Relaxation rate of a birth–death process with mate-limited reproduction

A count n = 0, 1, 2, … rises by one at rate b(n) = 4(n + 1) + 4n²/(n + 1) (stimulated and spontaneous emission + mate-limited reproduction) and falls by one at rate d(n) = n(n + 5) + 8 min(n, 5) (recombination with an excess partner + service). Bound the generator's gap Δ, with no cut-off on n.

Bounds are rounded outwards (lower ones down, upper ones up), and the constant B in Hardy's inequality is rounded up. Percentages come from the printed bounds.

For any observable f, the differences f(n+1) − f(n) decay under a tridiagonal matrix whose row n is −d(n), a(n) = b(n) + d(n+1), −b(n+1). Constants drop out, so its lowest level is Δ. A positive trial vector with successive ratios v(n) gives Chen's Barta-type bound Δ ≥ inf κ(n), κ = a(n) − d(n)/v(n−1) − b(n+1)v(n).
With v = 1, κ = (2n³ + 4n² − 2n)/[(n + 1)(n + 2)] for n ≥ 5, and runs 8, 26/3, 31/3, 12.2, 212/15, 170/21, …. Its least value is at n = 0, so Δ ≥ 8.

From π(n+1)/π(n) = b(n)/d(n+1), the equilibrium π runs 0.697, 0.199, 0.066, 0.024, 0.0088, 0.0032, …, with median 0. Hardy's inequality gives Δ ≥ 1/(4B), where B is the largest product of a tail's probability and the resistance Σ1/(πb) between it and the median. From the unrounded π, the largest is 0.303 × 0.359 for n ≥ 1. So Δ ≥ 1/(4 × 0.109) ≥ 2.29.

To force κ ≥ x, take p(n) = b(n+1)v(n) from the pivots p(n) = a(n) − x − b(n)d(n)/p(n−1):
n | b | d | a | p at x = 9, rounded down | at 9.1, up
0 | 4 | 0 | 18 | 9 | 8.9
1 | 10 | 14 | 40 | 15.4 | 15.2
2 | 52/3 | 30 | 196/3 | 22.5 | 22.1
3 | 25 | 48 | 93 | 30.6 | 29.7
4 | 32.8 | 68 | 122.8 | 40.9 | 38.7
5 | 122/3 | 90 | 440/3 | 48.1 | 43
6 | 340/7 | 106 | 1208/7 | 56.5 | 43.8
7 | 56.5 | 124 | 200.5 | – | 31.5
8 | 580/9 | 144 | 2074/9 | – | −73.2
As p(6) ≥ b(7), continue with v = 1. Then κ(7 + j) − 9 ≥ (2j³ + 37j² + 195j + 220)/[(j + 8)(j + 9)] ≥ 0, so Δ ≥ 9. The pivot −73.2 shows that a finite block has a level at or below 9.1, so Δ ≤ 9.1.

The same two tests, with x optimized:
pivots kept | tail v | Δ ≥ | Δ ≤ | width over the best upper bound | seconds
2 | 51/50 | 8.13 | 12.9 | 53% | 0.1
4 | 51/50 | 8.85 | 9.94 | 12% | 0.1
6 | 1 | 9.021 | 9.28 | 2.9% | 0.1
9 | 1 | 9.0364 | 9.065 | 0.32% | 0.09
11 | 1 | 9.03951 | 9.0445 | 0.055% | 0.1
13 | 1 | 9.04008 | 9.04080 | 0.0080% | 0.1
15 | 1 | 9.04016 | 9.04026 | 0.0011% | 0.1

So 9.04016 ≤ Δ ≤ 9.04026, a width of 0.0011% of the upper bound. Hardy reaches 25% of that bound, and v = 1 reaches 88%. The test function n has ⟨b⟩/Var n ≈ 7.05/0.773, about 1.01 times that bound (uncertified).